Hydrogen in a hard sphere with a field gradient and a magnetic field

In atomic units and without spin, H = ½(p + A)² − 1/r + 0.04(2z² − x² − y²), with A = 0.45(−y, x, 0), in the continuum ball r < 4, with ψ = 0 at its wall. Enclose E, the lowest level with L_z = −1 and odd parity in z. Levels are counted within that sector.

Bounds are rounded outwards (lower ones and floors down, upper ones up). Gaps come from the printed numbers.

Split off U = 0.04(2z² − x² − y²) + 0.10125(x² + y²), which is at least −0.64 in the ball. The rest, including 0.45L_z, separates, and local energies bound its first levels:
level | orbital | at least | with U = −0.64
1 | 3d | 0.1713 | −0.4687
2 | 5g | 1.2799 | 0.6399
3 | 4d | 1.6184 | 0.9784
4 | 7i | 2.6656 | 2.0256

Try f = r²(4 − r)Y(2, −1), where Y(ℓ, m) are normalized spherical harmonics with Condon–Shortley signs.
  (2z² − x² − y²)Y(2, −1) = r²[(2/7)Y(2, −1) + (2√6/7)Y(4, −1)], and ⟨r²⟩ = 448/55.
  (x² + y²)Y(2, −1) = r²[(4/7)Y(2, −1) − (2√6/21)Y(4, −1)], and ⟨r²⟩ = 448/55.
With ⟨½p²⟩ = 9/8 and ⟨1/r⟩ = 3/8, ⟨H⟩ ≈ 1.125 − 0.375 − 0.45 + 0.093091 + 0.47127, so E ≤ 0.8644, and the variance is 0.8362. Temple's bound E ≥ ⟨H⟩ − variance/(ρ − ⟨H⟩) needs a floor ρ under level 2 but above ⟨H⟩, and 0.6399 is too low.

To raise it, replace U by sU − 0.64(1 − s), so that every level rises with s. A floor ρ for one level then stays valid at larger s. There, each negative root of (H − ρ)v = μ(H − ρ)²v in a basis gives a floor ρ + 1/μ for one of the levels below (Lehmann). With 56 polynomials, and each s chosen beforehand from their Ritz values:
s | floor used | new floors, from level 1 | seconds, given the matrices
0.95 | 2.0256 for level 4 | 0.5507, 1.7814, 1.9824 | 0.003
1 | 1.9824 for level 3 | 0.6030, 1.8405 | 0.003
With ρ = 1.8405 as the floor for level 2, the single function f gives E ≥ 0.86436 − 0.8362/0.9761 ≥ 0.00. Four orthogonal functions, each normalized, do better:
function | row of H | row of H² | coefficient
r²(4 − r)Y(2, −1) | 0.8644, 0.7018, 0.0379, 0 | 1.5833, 4.0283, 0.1424, 0.0838 | 100
r²(4 − r)(r − 14/5)Y(2, −1) | 0.7018, 2.6038, 0.0235, 0.0291 | 4.0283, 14.6974, 0.1972, 0.3251 | −25
r⁴(4 − r)Y(4, −1) | 0.0379, 0.0235, 2.3691, 1.3248 | 0.1424, 0.1972, 9.5524, 18.8228 | −4
r⁴(4 − r)(r − 22/7)Y(4, −1) | 0, 0.0291, 1.3248, 5.3809 | 0.0838, 0.3251, 18.8228, 64.2766 | 1
That mixture has ⟨H⟩ ≈ 6767.9881/10642 ≈ 0.6360, ⟨H²⟩ ≈ 4869.9326/10642 ≈ 0.4576 and variance 0.0531, so 0.591 ≤ E ≤ 0.636.

Lehmann's lower bound is Temple's for the best mixture. Here it and Ritz's upper bound use polynomials in r, x, y and z that vanish at the wall, and Δ ≈ 1.24 is the distance to level 2.
degree | functions | Lehmann from 0.6399 | Lehmann from 1.8405 | Ritz | gap/Δ | seconds, given the matrices
3 | 1 | no bound | 0.00 | 0.87 | 0.70 | 0.003
4 | 2 | −2.8 | 0.591 | 0.617 | 0.021 | 0.003
5 | 4 | 0.505 | 0.6012 | 0.6039 | 0.0022 | 0.003
6 | 6 | 0.555 | 0.6022 | 0.6033 | 8.9e-4 | 0.003
7 | 9 | 0.60252 | 0.603065 | 0.603081 | 1.3e-5 | 0.003
9 | 16 | 0.6030711 | 0.60307950 | 0.60307976 | 2.1e-7 | 0.004

The best function has ⟨2z² − x² − y²⟩ ≈ 1.47 (f has 2.33) and ⟨x² + y²⟩ ≈ 3.42 (f has 4.65), and its largest weights are 0.99947 on Y(2, −1), 5.2e-4 on Y(4, −1) and 1.0e-7 on Y(6, −1) (uncertified).

Scaling the applied fields:
factor | steps in s | level 2's floor before | after | lower | upper
0.1 | 0 | 1.6209 | 1.6209 | 0.587426 | 0.587427
0.3 | 1 | 1.4029 | 1.6740 | 0.541340 | 0.541341
0.7 | 1 | 0.9669 | 1.7179 | 0.537136 | 0.537137
1 | 2 | 0.6399 | 1.8405 | 0.603079 | 0.603080
1.3 | 2 | 0.3129 | 2.0239 | 0.713204 | 0.713205